Stark shift of 3-methyl-1H-pyrazole at 50 kV/cm

Treat 3-methyl-1H-pyrazole (SMILES Cc1cc[nH]n1) as a rigid rotor with principal axes a, b and c, ignoring nuclear spin. Its calculated dipole (B3LYP/def2-SVPD) is 1.66 D along the a axis and 1.01 D along the b axis. With no angular momentum about the field, a state is a function of the field's direction n = (x, y, z) in the frame (a, b, c). In GHz, with its rounded rotational constants, a coupling of 0.5034 per D·kV/cm and L = −i n×∇ on the unit sphere,

H = 8.94 L_x² + 3.5 L_y² + 2.55 L_z² − 41.8x − 25.4y.

Bound its lowest eigenvalue E, and how well 50 kV/cm orients the dipole. All claims are about this model, not about experiment.

Bounds, including derived ones and any figure marked "at least", are rounded outwards (lower ones down, upper ones up), and the field term's minimum is rounded down. Gaps and percentages come from the printed bounds.

The field term alone gives E ≥ −48.9122. To use the kinetic energy, take Barta's bound E ≥ min Hψ/ψ with ψ = exp(k·n). The linear part of this local energy is (6.05k_x − 41.8)x + (11.49k_y − 25.4)y, when k_z = 0, and the rest is −8.94(n×k)_x² − 3.5(n×k)_y² − 2.55(n×k)_z². Cancelling the linear part, with k ≈ (6.91, 2.21, 0), proves E ≥ −211, worse than before. The better choice k = (1.9, 0.9, 0) has

Hψ/ψ ≈ −30.305x − 15.059y − 2.066x² + 8.721xy − 9.206y² − 19.876z².

Add 19.88(x² + y² + z² − 1), which is zero, and complete the squares:

17.81(x + 0.2448y − 0.8506)² + 9.607(y − 0.3977)² + 0.0036z² − 34.288.

Done in exact fractions, this gives E ≥ −34.29.

From above, k = (2.4, 1.1, 0) has |⟨n⟩| = coth 2|k| − 1/(2|k|) = 0.810663, with |k| = 2.64008, and energy (0.810663/2.64008)(3.025·2.4² + 5.745·1.1² − 41.8·2.4 − 25.4·1.1). Hence E ≤ −31.89.

For a convergent ladder, keep the spherical harmonics up to J, and within the rest replace the field term by its minimum, about −48.9122. That lowers H and leaves only shell J + 1 coupled; higher shells lie above 2.55(J + 2)(J + 3) − 48.9122. At J = 0 the coupled levels solve E = −41.8²/[3(−42.86 − E)] − 25.4²/[3(−37.42 − E)], the rest of shell 1 lies at −36.47, and the bound is the least of all these.

J | lower | Ritz (upper) | gap/|E| | time
0 | −56 | 0 | 175% | 4 ms
1 | −47 | −24 | 72% | 4 ms
2 | −35.0 | −30.7 | 13% | 5 ms
3 | −32.14 | −31.88 | 0.81% | 5 ms
4 | −32.007 | −31.995 | 0.037% | 6 ms
5 | −32.00235 | −32.00206 | 0.00091% | 7 ms
6 | −32.002264 | −32.002258 | 1.9×10⁻⁵% | 10 ms
7 | −32.002263 | −32.002262 | 3.1×10⁻⁶% | 10 ms

So the exponentials miss E by 7.1% from below and 0.35% from above, and the ladder passes them at J = 3 and J = 4. Second-order perturbation theory, −(41.8²/6.05 + 25.4²/11.49)/3 = −115.0, is too low by at least 82. Harmonic libration about the field, with quanta 15.79 and 22.04, gives half their sum less 48.9122, or −30, too high by at least 2.0. Taken alone, the dipole along a gives [−27.466, −27.465] and the dipole along b gives [−11.515, −11.514]; their sum is too low by at least 6.9.

E is concave in the field, and its slope against the relative field is −√(41.8² + 25.4²)⟨cos⟩, for the angle between dipole and field. At 49.5 and 50.5 kV/cm it is at least −31.60831 and −32.39671, against at most −32.00226 midway. So (−31.60831 + 32.00226)/0.01 ≤ √(41.8² + 25.4²)⟨cos⟩ ≤ (−32.00226 + 32.39671)/0.01, and for 3-methyl-1H-pyrazole ⟨cos⟩ lies in [0.8054, 0.8065]. The last Ritz state has ⟨n⟩ = (0.733, 0.345, 0), uncertified, for a dipole along (0.855, 0.519, 0). The next eigenvalue of this H, 6.05 above E without a field, lies in [−12.78440, −12.78439] by the last row's matrices, which is 19.2178 to 19.2179 above it.

Gaps and ratios use the printed bounds unless stated. Intermediate decimals and uncertified values are each rounded from full precision. The comparisons with E use the table's best bounds, which are tighter than the worked exponentials'.